Casimir bounds for spins 5/2 on a trivalent cage of 6 quadrilaterals, 2 pentagons and 2 heptagons

All 16 sites have spin s = 5/2. H = Σ J Sᵢ·Sⱼ over 24 bonds:
J = 1 on the path 1–2–…–16, 1–6, 1–8, 2–5, 3–14, 4–12, 7–10, 9–15, 11–16, 13–16
Bound E₀, the lowest of its 2.8×10¹² energies, by splitting H into solvable pieces.

Bounds, including those in the coupled state's steps, are rounded outwards (lower ones down, upper ones up). Gaps, the slack and its shares come from the printed numbers.

If H is a sum of pieces, E₀ is at least the sum of their lowest eigenvalues. S(A) sums the spins on the sites A, so S(A)² = Σ s(s+1) + 2Σ Sᵢ·Sⱼ. Two such spins of sizes a and b, coupled to c (written a ⊗ b → c), have S(A)·S(B) = [c(c+1) − a(a+1) − b(b+1)]/2. Images are under the 4 symmetries generated by (2 8)(3 9)(4 10)(5 7)(11 12)(13 16)(14 15) and (1 6)(2 5)(3 4)(7 8)(9 10)(11 15)(12 14).

Minimizing each bond, E₀ ≥ −24×(5/2)×(5/2 + 1) = −210. That would need S₁·S(2,6,8) = −3×8.75 = −26.25, below its minimum −21.25.

A star is a site with some of its neighbours. A linear program shares the couplings among stars:
  0.5 S₁·S(2,6,8) ≥ −0.5×(5/2)×(15/2 + 1) = −10.625; likewise S₆·S(1,5,7)
  0.5 S₂·S(1,3,5) ≥ −0.5×(5/2)×(15/2 + 1) = −10.625; likewise S₅·S(2,4,6), S₇·S(6,8,10) and S₈·S(1,7,9)
  0.5 S₃·S(2,4,14) ≥ −0.5×(5/2)×(15/2 + 1) = −10.625; likewise S₄·S(3,5,12), S₉·S(8,10,15) and S₁₀·S(7,9,11)
  0.5 S₁₁·S(10,12,16) ≥ −0.5×(5/2)×(15/2 + 1) = −10.625; likewise S₁₂·S(4,11,13), S₁₄·S(3,13,15) and S₁₅·S(9,14,16)
  0.5 S₁₃·S(12,14,16) ≥ −0.5×(5/2)×(15/2 + 1) = −10.625; likewise S₁₆·S(11,13,15)
Pairs in several pieces get their full J: 2×0.5 = 1 on 1–2, 1–6, 2–3, 2–5, 3–4, 3–14, 11–12, 11–16, 13–16 (and pairs equivalent by symmetry). So E₀ ≥ −2×10.625 − 4×10.625 − 4×10.625 − 4×10.625 − 2×10.625 = −170. Bicliques such as S(1,5)·S(2,6) gain nothing.

Any state's mean energy bounds E₀ from above. A collinear state with 2, 4, 6, 8, 10, 11, 13, 15 down frustrates 3–14, 10–11 and gives −22×6.25 + 2×6.25 = −125. In a coupled state Sᵢ acts as gᵢS(A) (projection theorem), with g = 1 at first. Joining A to B adds the energy K times the product S(A)·S(B), where K = Σ J gᵢgⱼ over the bonds between them:
  Align S(2,4,6) to 15/2: g = 1/3.
  Align S(3,7,9) to 15/2: g = 1/3.
  Align S(10,14) to 5: g = 1/2.
  Align S(11,13,15) to 15/2: g = 1/3.
  Align S(12,16) to 5: g = 1/2.
  S(11,13,15) with S(12,16), 15/2 ⊗ 5 → 5/2: product (8.75 − 63.75 − 30)/2 = −42.5, K = 5×1×(1/3)×(1/2) = 5/6, energy −425/12; g scales by (63.75 − 42.5)/8.75 = 17/7 and −10/7.
  S(10,14) with S(11,12,13,15,16), 5 ⊗ 5/2 → 5/2: product (8.75 − 30 − 8.75)/2 = −15, K = 3×1×(1/2)×(17/21) = 17/14, energy −255/14; g scales by (30 − 15)/8.75 = 12/7 and −5/7.
  S(2,4,6) with S₅, 15/2 ⊗ 5/2 → 5: product (30 − 63.75 − 8.75)/2 = −21.25, K = 3×1×(1/3) = 1, energy −21.25; g scales by (63.75 − 21.25)/30 = 17/12 and −5/12.
  S(2,4,5,6) with S₈, 5 ⊗ 5/2 → 15/2: product (63.75 − 30 − 8.75)/2 = 12.5, K = 0, energy 0; g scales by (30 + 12.5)/63.75 = 2/3 and 1/3.
  S₁ with S(2,4,5,6,8), 5/2 ⊗ 15/2 → 5: product (30 − 8.75 − 63.75)/2 = −21.25, K = 2×1×(17/54) + 1×(1/3) = 26/27, energy −1105/54; g scales by (8.75 − 21.25)/30 = −5/12 and 17/12.
  S(1,2,4,5,6,8) with S(10…16), 5 ⊗ 5/2 → 15/2: product (63.75 − 30 − 8.75)/2 = 12.5, K = 1×(289/648)×(25/49) < 0.22755, energy < 2.845; g scales by (30 + 12.5)/63.75 = 2/3 and 1/3.
  S(1,2,4,5,6,8,10…16) with S(3,7,9), 15/2 ⊗ 15/2 → 0: product (0 − 63.75 − 63.75)/2 = −63.75, K = 3×1×(289/972)×(1/3) + 2×1×(17/54)×(1/3) + 3×1×(2/7)×(1/3) + 1×(−85/441)×(1/3) > 0.72866, energy < −46.452.
So E₀ ≤ −425/12 − 255/14 − 21.25 − 1105/54 + 2.845 − 46.452 < −138.95, with S = 0.

method | certified E₀ | relative gap to −149.42
24 bonds | ≥ −210.00 | 41%
+ 64 stars | ≥ −170.00 | 14%
+ 6 bicliques | ≥ −170.00 | 14%
+ mixtures of S(A)², S(B)², S(A)·S(B) on pairs, ≤ 6 connected sites, stars or bicliques (0.4 s) | ≥ −162.13 | 8.5%
SDP, ⟨O†O⟩ ≥ 0 for O linear in the spins (36 moments, <0.1 s) | ≥ −185.93 | 24%
SDP, O quadratic (1920 moments, 4 s) | ≥ −150.94 | 1.0%
collinear | ≤ −125.00 | 16%
coupled | ≤ −138.95 | 7.0%
matrix-product state (80 multiplets kept, S = 0, 4 s) | ≤ −149.42 | 0

Uncertified ⟨Sᵢ·Sⱼ⟩, averaged over images, in the matrix-product state (coupled state in brackets): −6.75 (−6.79) on 1–2, −6.99 (−6.69) on 1–6, −6.77 (−6.54) on 2–3, −6.87 (−6.89) on 2–5, −6.06 (−6.19) on 3–4, −4.14 (−1.30) on 3–14, −6.29 (−6.58) on 11–12, −6.60 (−6.83) on 11–16, −6.94 (−7.08) on 13–16. The last split's slack, −149.42 + 170 = 20.58, divides among its pieces by how far their means in that state (from unrounded correlations) exceed their minima:
piece | mean | minimum | share with images
0.5 S₃·S(2,4,14) | −8.48 | −10.625 | 42%
0.5 S₁₁·S(10,12,16) | −8.52 | −10.625 | 41%
0.5 S₂·S(1,3,5) | −10.20 | −10.625 | 8%
0.5 S₁₃·S(12,14,16) | −10.07 | −10.625 | 5%
0.5 S₁·S(2,6,8) | −10.25 | −10.625 | 4%